Enclosing the natural occupation numbers of methylhydrazine

Methylhydrazine, CH₆N₂, has the SMILES CNN, whose order numbers its heavy atoms. The conformer taken has these (x, y, z) in Å: C1 (0.04, −0.15, −1.04), N2 (0.06, 0.67, 0.17), N3 (−0.16, −0.23, 1.33), H on C1 (0.96, −0.73, −1.10), H on C1 (0.01, 0.52, −1.91), H on C1 (−0.82, −0.84, −1.08), H on N2 (−0.79, 1.23, 0.16), H on N3 (0.66, −0.85, 1.31), H on N3 (0.03, 0.37, 2.14). Ĥ is the Coulomb Hamiltonian of 8 electrons (18 more are frozen) in 8 orbitals: 10a² 11a² 12a² 13a² of Hartree–Fock (RHF) in cc-pVDZ, and the span of their 4 most occupied MP2 natural virtuals. Its rounded integrals define a finite-basis problem, not the continuum one. Energies are in mEh, with totals counted from E(RHF) = −150.212 Eh. The Fock levels are 10a −532, 11a −511 (40% on H), 12a −490 (46% on N3), 13a −347 (52% on N2), 14a 556 (48% on N2), 15a 666 (47% on C1), 16a 896 and 17a 1013. Percentages are uncertified weights of orbitals on atoms (all H together) and, below, of vectors in excitations i → a of the RHF determinant (only the largest are listed).

ψ is the lowest of 1764 ¹A states (in C₁), and n₁ ≥ … ≥ n₈ are the eigenvalues of its spin-summed one-electron density matrix. Given sharp floors L under its energy and β under the next level, bound them from the energies E and occupations of trial states φ: the normalized Møller–Plesset wavefunctions through a given order. Bounds are rounded outwards. Widths are taken from the printed bounds; other table entries, intermediate steps and diagnostics use unrounded values.

As an exception, sums of occupations come from their rounded bounds. The margin (±) from Weyl's inequality is rounded up.

The second ¹A level (95% 13a → 14a), rounded down, is β = 462. A verified Cholesky factorization of Ĥ − β plus a rank-one term proves that only ψ lies below it (this step needs the whole matrix, and is not timed below). A converged Temple bound gives L ≈ −36.419. By Eckart, the angle between φ and ψ has sin²θ ≤ (E − L)/(β − L). Half of any orbital's occupation is a probability, sin²α, and no measurement separates two states by more than their angle, so α moves by at most θ. By min–max this holds for each n_k.

Order 2 lies 0.21479 above L, so θ ≤ arcsin √(0.21479/498.419) ≈ 0.02077. Its n₅ = 0.0102 has α = 0.0714, so ψ's lies between 2 sin²(0.0714 − θ) and 2 sin²(0.0714 + θ), in [0.005, 0.017]. Its n₄ = 1.9852 has α = 1.4846, so ψ's lies between 2 sin²(1.4846 − θ) and 2 sin²(1.4846 + θ), in [1.977, 1.992]. Weyl's inequality with the trace distance gives only n₅ = 0.0102 ± 0.0416, which does not even prove it positive. The last column divides by the uncertified true n₅ = 0.0119.
φ | dimension | ms to find φ | E − L | θ ≤ | true θ (uncertified) | n₄ of φ | of ψ | n₅ of φ | of ψ | width/n₅
RHF | 1 | <0.1 | 36.4 | 0.274 | 0.14 | 2 | [1.853, 2] | 0 | [0, 0.147] | 12
order 1 | 153 | 2 | 2.22 | 0.0668 | 0.037 | 1.9901 | [1.962, 2] | 0.0071 | [0, 0.032] | 2.7
order 2 | 1195 | 4 | 0.215 | 0.0208 | 0.013 | 1.9852 | [1.977, 1.992] | 0.0102 | [0.005, 0.017] | 1.0
order 3 | 1747 | 6 | 0.0273 | 0.00741 | 0.0049 | 1.9835 | [1.9807, 1.9862] | 0.0113 | [0.0091, 0.0136] | 0.38
order 4 | 1764 | 9 | 0.00409 | 0.00287 | 0.0020 | 1.9830 | [1.9819, 1.9841] | 0.0116 | [0.0107, 0.0126] | 0.16
order 6 | 1764 | 13 | 0.000117 | 0.000484 | 0.00035 | 1.9827 | [1.98256, 1.98293] | 0.0118 | [0.01169, 0.01199] | 0.025

With order 6's θ ≤ 0.000484:
occupation | φ's natural orbital | in φ | α | in ψ
n₁ | 51% 11a | 1.99647 | 1.52879 | [1.99639, 1.99656]
n₂ | 52% 12a | 1.99429 | 1.51736 | [1.99419, 1.99440]
n₃ | 55% 10a | 1.98868 | 1.49548 | [1.98853, 1.98883]
n₄ | 94% 13a | 1.98275 | 1.47779 | [1.98256, 1.98293]
n₅ | 70% 14a | 0.01184 | 0.07702 | [0.01169, 0.01199]
n₆ | 44% 15a | 0.01085 | 0.07373 | [0.01071, 0.01100]
n₇ | 49% 16a | 0.00878 | 0.06631 | [0.00865, 0.00891]
n₈ | 52% 15a | 0.00633 | 0.05631 | [0.00622, 0.00645]

The weak occupations, from n₅ on, add up to [0.0372, 0.0384], while 8 less the others gives [0.0372, 0.0384]. Provably none lies between 0.02 and 1.98, a common rule for choosing active orbitals. Lowering L by 0.1 would widen n₅ to [0.0078, 0.0166], by 1 to [0.002, 0.030] and by 10 to [0, 0.094].

Varying N2–N3 (moving its two sides rigidly), with new orbitals, order 6 gives:
N2–N3 | E − L | β − L | θ ≤ | n₄ of φ | of ψ | n₅ of φ | of ψ
1.48 Å | 0.000117 | 498 | 0.000484 | 1.9827 (13a) | [1.98256, 1.98293] | 0.0118 (14a) | [0.01169, 0.01199]
1.60 Å | 0.000563 | 398 | 0.00119 | 1.9759 (13a) | [1.9754, 1.9765] | 0.0216 (14a) | [0.02113, 0.02213]
1.80 Å | 0.00480 | 285 | 0.00411 | 1.9443 (13a) | [1.9416, 1.9471] | 0.0560 (14a) | [0.0533, 0.0588]

So n₅ rises at each step from 1.48 Å to 1.80 Å.